Onsager's bound for 32 ions in a round harmonic trap

32 classical point ions move in three dimensions, each of charge q = 1. A pair at distance r has the energy qq′/r, and the trap gives each particle ρ²/2, where ρ is its distance from the centre. Enclose the lowest energy E₀.

Bounds are rounded outwards (lower ones down, upper ones up). Gaps come from the printed bounds.

Onsager's idea is to smear each charge over a ball of radius a. By Newton's theorem that can only lower the repulsions, and it adds the self-energy 3q²/(5a). The result is a charged fluid, whose energy is convex in its density, so it can't lie below the fluid's equilibrium.

The fluid. A layer that encloses the charge y balances at ρ³ = y, and adds (3/2)(y²)^(1/3) per unit charge, whose integral is 0.9(y⁵)^(1/3). Here y runs from 0 to 32, so ρ runs from 0 to 3.1748 and the energy is 290.2858.

Smearing also raises a particle's trap energy by (3/10)qa². The two costs are least at a³ = q, when the ball has the fluid's density, and then total 0.9q²/a. So a = 1, and with the unrounded a each particle costs 0.9. Subtracting 28.8000 gives E₀ ≥ 261.485.

The best of 300 numerical descents gives 261.485 ≤ E₀ ≤ 262.079. Its particles lie at these ρ:
fluid | crystal | 2a | median distance to the nearest particle
0.00–3.17 | 4 at 1.00, 28 at 2.40–2.51 | 2.00 | 1.60

Overlapping balls account for 16.5% of the gap (uncertified, from unrounded values): 108 pairs within 2.00, the closest at 1.57. The rest is the smeared crystal's energy above the fluid's. Relative to the correlation energy, 28.21, by which the crystal undercuts the 290.2858 of the fluid, the gap is 2.1%. Other shapes, each at its best size, do no better:
smearing | lower bound | gap
hollow spheres | 260.04 | 7.2%
Gaussian clouds | 260.50 | 5.6%

By the virial theorem the trap holds a third of E₀, so in any ground state its energy is between 87.161 and 87.360, and the root-mean-square ρ between 2.3340 and 2.3367.